Classical Heisenberg spins on the triangular bilayer, with J₁, J₁′, J₂, J₃ and J₄

The infinite triangular bilayer consists of the integer points (x, y, z) with z = 0 or 1, with metric R² = x² + xy + y² + z². Each site has a classical unit vector S in three dimensions, and H = Σ J Sᵢ·Sⱼ, counting each pair once, with couplings labelled by symmetry class.

class | R² | example | pairs per site
1 | 1 | (0,0,0) to (1,0,0), Δz = 0 | 3
1′ | 1 | (0,0,0) to (0,0,1), Δz = ±1 | 1/2
2 | 2 | (0,0,0) to (1,0,1) | 3
3 | 3 | (0,0,0) to (1,1,0) | 3
4 | 4 | (0,0,0) to (2,0,0), Δz = 0 | 3

Bound the ground-state energy per site, E₀, for (J₁, J₁′, J₂, J₃, J₄) = (10, 5, 2, 11, 2), (4, 1, 2, 1, −1), (−6, 6, 3, 2, 1) and (8, −6, −8, −8, −7).

Decimal bounds are rounded outwards (lower ones down, upper ones up). The field that saturates the spins is rounded up, and gaps come from the printed bounds.

The Luttinger–Tisza method relaxes |S| = 1 on every site to ⟨|S|²⟩ = 1 on average. The energy is then a quadratic form in Fourier modes, so E₀ ≥ min λ(k), where λ is the lowest eigenvalue of Λ = ½ Σ J e^(ik·r), summed over the separations r from one sublattice to another. Here k·r = ux + vy, and the sublattices are those of (0,0,0) and (0,0,1). The nonzero upper entries are
Λ₁₁ = Λ₂₂ = J₁(cos u + cos(u−v) + cos v) + J₃(cos(2u−v) + cos(u+v) + cos(u−2v)) + J₄(cos 2u + cos(2u−2v) + cos 2v)
Λ₁₂ = (1/2)J₁′ + J₂(cos u + cos(u−v) + cos v)

Symmetric points of the zone, with some exact eigenvalues, are:
k₁ = (0°, 0°): (6J₁ − J₁′ − 6J₂ + 6J₃ + 6J₄)/2, (6J₁ + J₁′ + 6J₂ + 6J₃ + 6J₄)/2
k₂ = (180°, 0°): (J₁′ + 6J₄ − 2J₁ − 2J₂ − 2J₃)/2, (2J₂ + 6J₄ − 2J₁ − J₁′ − 2J₃)/2
k₃ = (−120°, 120°): (J₁′ + 6J₃ − 3J₁ − 3J₂ − 3J₄)/2, (3J₂ + 6J₃ − 3J₁ − J₁′ − 3J₄)/2

For (10, 5, 2, 11, 2), in terms of each class's mean C = ⟨Sᵢ·Sⱼ⟩, the energy per site is E = 30C₁ + (5/2)C₁′ + 6C₂ + 33C₃ + 6C₄ ≥ −155/2. A squared sum of the spins a, b, c, … of a cluster is never negative, and averaging it over the cluster's symmetry images constrains these means. Brackets give the classes of its pairs. Elaborate squares can do better than simple ones, but are listed only where they match the best bound from λ.
On the centred triangle a (1,−1,0), b (−1,0,0), c (0,0,0), d (0,1,0) [ac, bc, cd in class 1; ab, ad, bd in 3], ⟨|a + b + c + d|²⟩ = 4 + 6C₁ + 6C₃, so L₁ = 2 + 3C₁ + 3C₃ ≥ 0.
On the equilateral triangle a (2,0,0), b (0,1,0), c (1,2,0) [all pairs in class 3], ⟨|a + b + c|²⟩ = 3 + 6C₃, so L₂ = 1 + 2C₃ ≥ 0.
On a (0,0,0), b (1,0,0), c (0,1,0), d (0,0,1), e (1,0,1), f (0,1,1) [ab, ac, bc, de, df, ef in 1; ad, be, cf in 1′; ae, af, bd, bf, cd, ce in 2], ⟨|a + b + c + d + e + f|²⟩ = 6 + 12C₁ + 6C₁′ + 12C₂, so L₃ = 1 + 2C₁ + C₁′ + 2C₂ ≥ 0.
On a (1,−1,0), b (−1,0,0), c (0,0,0), d (0,1,0), e (0,0,1) [ac, bc, cd in 1; ce in 1′; ae, be, de in 2; ab, ad, bd in 3], L₄ = ⟨|a + b + c + d + e|²⟩ = 5 + 6C₁ + 2C₁′ + 6C₂ + 6C₃ ≥ 0.
On the regular hexagon a (1,0,0), b (2,0,0), c (0,1,0), d (2,1,0), e (0,2,0), f (1,2,0) [ab, ac, bd, ce, df, ef in 1; ad, ae, bc, bf, cf, de in 3; af, be, cd in 4], ⟨|a + b + c + d + e + f|²⟩ = 6 + 12C₁ + 12C₃ + 6C₄, so L₅ = 1 + 2C₁ + 2C₃ + C₄ ≥ 0. So E + 21 = 4L₁ + 3L₂ + (3/2)L₃ + (1/2)L₄ + 6L₅ ≥ 0.
In floating point, λ = 121/2, −31/2, 29/2 at the symmetric points. The least found is −19.5333, at k = (129.3°, 0°). A grid of N steps along each reciprocal period misses at most B(2π/N)²/8, where B sums bounds on Λ's second derivatives in those phases. With B = 212, the grids N = 8, 64, 8192 (refined only where needed, in interval arithmetic) have the least λ = −19.3701, −19.5333, −19.5333, and so prove E₀ ≥ −35.8, −19.79, −19.5334.
Coplanar spins at azimuth k·r + φ on the site at r (one φ for each sublattice), with k = (129.3°, 0°), φ = (0°, 180°), all at polar angle 90° (as whenever none is given), have C = (−0.08892, −1, 0.08892, −0.48814, 0.20156) and E ≤ −19.5333. So −19.5334 ≤ E₀ ≤ −19.5333. Relative to the size of the upper bound, the gaps were 297% (bonds), 7.5% (squares) and 0.00051% (Luttinger–Tisza, all from the grid and rounding). The lower bound used only ⟨|S|²⟩ = 1, so it holds for every mode. The uniform mode has eigenvalue 155/2, so at magnetization M, E ≥ −19.5334 + 97.0334M², and a field h ≥ 194.07, which adds −hM, saturates the spins.

For (4, 1, 2, 1, −1), E = 12C₁ + (1/2)C₁′ + 6C₂ + 3C₃ − 3C₄ ≥ −49/2.
On the rectangle a (0,−1,0), b (−1,0,0), c (1,0,0), d (0,1,0) [ab, cd in 1; ac, bd in 3; ad, bc in 4], ⟨|a + b − c − d|²⟩ = 4 + 4C₁ − 4C₃ − 4C₄, so L₆ = 1 + C₁ − C₃ − C₄ ≥ 0.
On the tetrahedron a (1,−1,0), b (−1,0,0), c (0,1,0), d (0,0,1) [ad, bd, cd in 2; ab, ac, bc in 3], ⟨|a + b + c + d|²⟩ = 4 + 6C₂ + 6C₃, so L₇ = 2 + 3C₂ + 3C₃ ≥ 0.
On a (0,0,0), b (1,0,0), c (0,1,0), d (1,1,0), e (1,0,1) [ab, ac, bc, bd, cd in 1; be in 1′; ae, ce, de in 2; ad in 3], ⟨|2a + b + 2c + 2d + e|²⟩ = 14 + 28C₁ + 2C₁′ + 12C₂ + 8C₃, so L₈ = 7 + 14C₁ + C₁′ + 6C₂ + 4C₃ ≥ 0. So E + 19/2 = (3/8)L₁ + 3L₆ + (7/8)L₇ + (9/16)L₈ + (1/16)(1 − C₁′) ≥ 0.
Here λ = 11/2, −19/2, −4 at the symmetric points. The least found is −19/2, at k₂.
Collinear spins with k = (180°, 0°), φ = (0°, 0°) have C = (−1/3, 1, −1/3, −1/3, 1) and E = −19/2. So E₀ = −19/2. The gaps were 158% (bonds) and 0 (squares).

For (−6, 6, 3, 2, 1), E = −18C₁ + 3C₁′ + 9C₂ + 6C₃ + 3C₄ ≥ −39.
On the sites of L₅, ⟨|a − b − c + d + e − f|²⟩ = 6 − 12C₁ + 12C₃ − 6C₄, so L₉ = 1 − 2C₁ + 2C₃ − C₄ ≥ 0.
On (0,0,0), (2,0,0), (1,0,1) [ac, bc in 2; ab in 4], ⟨|a + b + 2c|²⟩ = 6 + 8C₂ + 2C₄, so L₁₀ = 3 + 4C₂ + C₄ ≥ 0.
On the sites of L₁, L₁₁ = ⟨|a + b − 2c + d|²⟩ = 7 − 12C₁ + 6C₃ ≥ 0.
On (0,0,0), (1,0,0), (2,0,0) [ab, bc in 1; ac in 4], ⟨|2b − a − c|²⟩ = 6 − 8C₁ + 2C₄, so L₁₂ = 3 − 4C₁ + C₄ ≥ 0. So E + 43/2 = (3/2)L₉ + (9/4)L₁₀ + (1/2)L₁₁ + (9/4)L₁₂ + 3(1 + C₁′) ≥ 0.
Here λ = −21, 7, 12 at the symmetric points. The least found is −169/8, at k = (28.5°, −0.8°). With B = 76, the grids N = 8, 64, 8192 have the least λ = −21, −21.1250, −169/8, and so prove E₀ ≥ −26.9, −21.217, −21.1251, in 1 s.
Coplanar spins with k = (0°, −29°), φ = (0°, 180°) have C = (0.91641, −1, −0.91641, 0.75972, 0.68661) and E ≤ −21.1249. So −21.1251 ≤ E₀ ≤ −21.1249. The gaps were 85% (bonds), 1.8% (squares) and 0.00095% (Luttinger–Tisza, all from the grid and rounding).

For (8, −6, −8, −8, −7), E = 24C₁ − 3C₁′ − 24C₂ − 24C₃ − 21C₄ ≥ −96.
On the sites of L₁₀, ⟨|2c − a − b|²⟩ = 6 − 8C₂ + 2C₄, so L₁₃ = 3 − 4C₂ + C₄ ≥ 0. So E + 48 = 24L₆ + 3L₁₃ + 3(1 − C₁′) + 12(1 − C₂) ≥ 0.
Here λ = −48, −26, −69/2 at the symmetric points. The least found is −48, at k₁.
Collinear spins with k = (0°, 0°), φ = (0°, 0°) have C = (1, 1, 1, 1, 1) and E = −48. So E₀ = −48. The gaps were 100% (bonds) and 0 (squares).